The best order of 6 unequal ions on a ring

6 classical particles move on a circle of radius 1: 3 of kind A (charge q = 2), 2 of kind B (charge q = 6) and 1 of kind C (charge q = 9). A pair at chord distance r adds qq′/r. Find the order in the ground state, and enclose its energy E₀.

Bounds, including the cost of other orders, are rounded outwards (lower ones down, upper ones up), and the closest rival's energy down and its slack up. Percentages come from the printed bounds.

Clusters first. Each pair is best off diametrically opposite, which gives AA 3 × 2, AB 6 × 6, AC 3 × 9, BB 1 × 18, BC 2 × 27. So E₀ ≥ 141. The sum of a triple's three such pair energies has the minimum (certified as below) AAA 6.928 (×1), AAB 15.816 (×6), AAC 22.265 (×3), ABB 33.750 (×3), ABC 46.755 (×6), BBC 82.851 (×1). Each pair lies in 4 triples, and dividing the total by 4 gives E₀ ≥ 158.31. The 15 clusters of 4, divided by 6, give 172.12. The 6 clusters of 5, divided by 4, give 183.98.

In a fixed cyclic order a pair's angle θ stays between 0 and 2π, and with r = 2 sin(θ/2) its energy has a second derivative of at least (1/8)qq′. Under shifts δ with Σqδ = 0, the pairs' Taylor terms ½ × (1/8)qq′(δ − δ′)² add up to (27/16)Σqδ², as Σq = 27. So trial angles with net torques G (per radian) bound their whole order by E ≥ E_trial − Σ (4/27)G²/q. Take ABABAC at 0, 57, 113, 169, 226, 293 degrees. For each later particle, a row gives the distance, the pair energy and the torque on that particle, each calculated from the angles.
A₁ | 0.954, 12.5744, 11.58 | 1.668, 2.3984, 0.794 | 1.991, 6.0278, 0.29 | 1.841, 2.1727, −0.461 | 1.104, 16.3062, −12.318
B₂ | 0.939, 12.7803, 12.018 | 1.658, 21.7119, 7.322 | 1.991, 6.0278, 0.29 | 1.766, 30.5794, −8.13
A₃ | 0.939, 12.7803, 12.018 | 1.668, 2.3984, 0.794 | 2, 9, 0
B₄ | 0.954, 12.5744, 11.58 | 1.766, 30.5794, 8.13
A₅ | 1.104, 16.3062, 12.318
particle | G | slack
A₁ | 0.115 | 0.00098
B₂ | 0.08 | 0.00016
A₃ | 0 | 0
B₄ | −0.08 | 0.00016
A₅ | −0.115 | 0.00098
C₆ | 0 | 0
The rows' pair energies sum to 39.4795 + 71.0994 + 24.1787 + 43.1538 + 16.3062. The minimum for ABABAC is therefore in [194.2153, 194.2177].

trial for ABABAC | lower | upper | gap/E₀
equal spacing | 190.6 | 195.1 | 2.3%
equilibrium rounded to 5° | 193.2 | 194.5 | 0.67%
equilibrium rounded to 1° | 194.2153 | 194.2177 | 0.0012%
equilibrium rounded to 0.1° | 194.21683 | 194.21725 | 0.00022%
Measured from the final upper bound, the cluster bounds leave 27%, 18%, 11% and 5.3%.

The closest rival, AABBAC, taken at 0, 37, 92, 170, 227, 295, has the torques −0.089, 0.293, 0.306, −0.156, 0.432, −0.785, so it can't go below its energy less its slack, 194.481 − 0.034 = 194.447. Certifying all 6 orders (up to rotation and reflection) at their equilibria, in interval arithmetic, took under 0.01 s.
rank | order | spacings, each to the nearest degree | E, at least
1 | ABABAC | 57, 56, 56, 57, 67, 67 | 194.21719
2 | AABBAC | 37, 55, 78, 57, 67, 65 | 194.475
3 | AABABC | 37, 55, 56, 56, 90, 65 | 194.711
4 | AABACB | 37, 54, 57, 67, 90, 55 | 194.798
5 | AAABBC | 36, 36, 54, 78, 91, 65 | 195.185
6 | AAABCB | 36, 36, 54, 90, 90, 54 | 195.50
The first equilibrium's energy is at most 194.21720. So 194.21719 ≤ E₀ ≤ 194.21720, and the ground state is ABABAC. Any inequivalent order costs at least 0.25 more, about 0.13% of E₀.